A two-dimensional donor in a disc with a harmonic potential: hypervirial bounds

In effective atomic units, H = −½∇² − 1/r + 0.005r² acts in the 2D continuum region r < 5, with ψ = 0 at r = 5. States go as e^(imφ). Use moments of the density to locate E, the lowest level with m = −3, and its force on the wall at r = R = 5, meaning −∂E/∂R at fixed potential. Levels are counted within that sector.

Bounds, including intermediate ones, are rounded outwards (lower ones down, upper ones up), and the e at which the search starts is rounded down. Gaps come from the printed numbers.

With r = 5x and e = 50E, u = √r × (radial function) obeys −u″ + Qu = eu, where Q = (35/4)/x² − 10/x + (25/4)x². Let ∫u² dx = 1 and w = u′(1)². For g(0) = 0, the commutator with g∂ + ∂g gives ⟨Dg⟩ = g(1)w, where Dg = ½g‴ + 2(e − Q)g′ − Q′g. So
  g = x: w = 2e + 10⟨1/x⟩ − 25⟨x²⟩
  g = x²: w = 4e⟨x⟩ − (35/2)⟨1/x⟩ + 30 − (75/2)⟨x³⟩
  g = x³: w = 6e⟨x²⟩ − 32 + 50⟨x⟩ − 50⟨x⁴⟩
  g = x⁴: w = 8e⟨x³⟩ − (81/2)⟨x⟩ + 70⟨x²⟩ − (125/2)⟨x⁵⟩
  g = x⁵: w = 10e⟨x⁴⟩ − 40⟨x²⟩ + 90⟨x³⟩ − 75⟨x⁶⟩
  g = x⁶: w = 12e⟨x⁵⟩ − (55/2)⟨x³⟩ + 110⟨x⁴⟩ − (175/2)⟨x⁷⟩
  g = x⁷: w = 14e⟨x⁶⟩ + 130⟨x⁵⟩ − 100⟨x⁸⟩
  g = x⁸: w = 16e⟨x⁷⟩ + (91/2)⟨x⁵⟩ + 150⟨x⁶⟩ − (225/2)⟨x⁹⟩
If Dg > 0 inside and g(1) ≤ 0, the two sides have opposite signs, so no level has that e. Dg is linear in e, so checking two energies excludes all between. The windows below are placed knowing the levels, from local-energy bounds.

The term 0.005r² is at least 0. Removing the wall at r = 5 lowers every level, to the Coulomb level n = 3 + 1/2 = 7/2, so E ≥ −1²/(2·3.5²) ≥ −0.04082. The search therefore starts at e = −3.

g = 5x − 11x² + 6x³ has g(1) = 0 and
  x·Dg = e(10x − 44x² + 36x³) + 485/2 − 522x + 300x² − 125x³ + (825/2)x⁴ − 300x⁵.
At e = −3 that is 485/2 − 552x + 432x² − 233x³ + (825/2)x⁴ − 300x⁵, whose coefficients of x^j(1 − x)^(5 − j) are 485/2, 1321/2, 649, 176, 247, 2.
At e = 12 that is 485/2 − 402x − 228x² + 307x³ + (825/2)x⁴ − 300x⁵, which stays above 1.5 on 0 < x < 1, coming closest near x = 0.75.
This excludes −3 ≤ e ≤ 12.

g = 2x + x² − 11x³ + 8x⁴ has g(1) = 0 and
  x·Dg = e(4x + 4x² − 66x³ + 64x⁴) + 5/2 + 382x − 874x² + 510x³ − (75/2)x⁴ + 550x⁵ − 500x⁶.
At e = 12 that is 5/2 + 430x − 826x² − 282x³ + (1461/2)x⁴ + 550x⁵ − 500x⁶, which stays above 2.4 on 0 < x < 1, coming closest near x = 0.
At e = 16 that is 5/2 + 446x − 810x² − 546x³ + (1973/2)x⁴ + 550x⁵ − 500x⁶, which stays above 0.9 on 0 < x < 1, coming closest near x = 0.69.
This excludes 12 ≤ e ≤ 16.

g = 2x − 17x² + 66x³ − 119x⁴ + 96x⁵ − 28x⁶ has g(1) = 0 and
  x·Dg = e(4x − 68x² + 396x³ − 952x⁴ + 960x⁵ − 336x⁶) + 635/2 − 2622x + (16239/2)x² − 12220x³ + (20095/2)x⁴ − 6380x⁵ + (14875/2)x⁶ − 7200x⁷ + 2450x⁸.
At e = 16 that is 635/2 − 2558x + (14063/2)x² − 5884x³ − (10369/2)x⁴ + 8980x⁵ + (4123/2)x⁶ − 7200x⁷ + 2450x⁸, which stays above 0.015 on 0 < x < 1, coming closest near x = 0.38.
At e = 21 that is 635/2 − 2538x + (13383/2)x² − 3904x³ − (19889/2)x⁴ + 13780x⁵ + (763/2)x⁶ − 7200x⁷ + 2450x⁸, which stays above 0.3 on 0 < x < 1, coming closest near x = 0.63.
This excludes 16 ≤ e ≤ 21.

g = 3x − 47x² + 325x³ − 1187x⁴ + 2380x⁵ − 2618x⁶ + 1480x⁷ − 336x⁸ has g(1) = 0 and
  x·Dg = e(6x − 188x² + 1950x³ − 9496x⁴ + 23800x⁵ − 31416x⁶ + 20720x⁷ − 5376x⁸) + 1705/2 − 11810x + (128647/2)x² − 178365x³ + (575915/2)x⁴ − 304230x⁵ + (502599/2)x⁶ − 228900x⁷ + 229075x⁸ − 148000x⁹ + 37800x¹⁰.
At e = 40 that is 1705/2 − 11570x + (113607/2)x² − 100365x³ − (183765/2)x⁴ + 647770x⁵ − (2010681/2)x⁶ + 599900x⁷ + 14035x⁸ − 148000x⁹ + 37800x¹⁰, which stays above 1.2 on 0 < x < 1, coming closest near x = 0.76.
At e = 50 that is 1705/2 − 11510x + (109847/2)x² − 80865x³ − (373685/2)x⁴ + 885770x⁵ − (2639001/2)x⁶ + 807100x⁷ − 39725x⁸ − 148000x⁹ + 37800x¹⁰, which stays above 1.9 on 0 < x < 1, coming closest near x = 0.82.
This excludes 40 ≤ e ≤ 50.

Local-energy bounds show that the lowest level is the only one between e = 21 and 40, with the next Δ ≈ 50.6 higher. For each degree of g, linear programs extend chains of excluded windows inwards from those two values until the steps become small, each aimed part of the way to the known level and checked exactly. On what is left, any g with g(1) = 1 puts w between the extremes of Dg.
degree | new windows | e ≥ | e ≤ | gap/Δ | w ≥ | w ≤ | seconds
4 | 0 | 21 | 40 | 0.38 | 46 | 88 | 0.07
6 | 2 | 22 | 40 | 0.36 | 50 | 88 | 0.1
8 | 11 | 26.2 | 29.0 | 0.055 | 58.0 | 63.6 | 0.3
10 | 12 | 27.36 | 27.62 | 0.0051 | 60.34 | 60.89 | 0.4
12 | 10 | 27.466 | 27.486 | 4.0e-4 | 60.554 | 60.594 | 0.5
14 | 12 | 27.4765 | 27.4776 | 2.2e-5 | 60.5751 | 60.5774 | 0.7
The best of these give 0.549530 ≤ E ≤ 0.549552, and the force w/(2R³) = w/250 lies between 0.2423004 and 0.2423096.

The eigenfunction has e ≈ 27.48, ⟨1/x⟩ ≈ 1.644, ⟨x⟩ ≈ 0.6430 and ⟨x²⟩ ≈ 0.4326 (uncertified), so the first relation reads w ≈ 54.96 + 16.44 − 10.82 ≈ 60.6.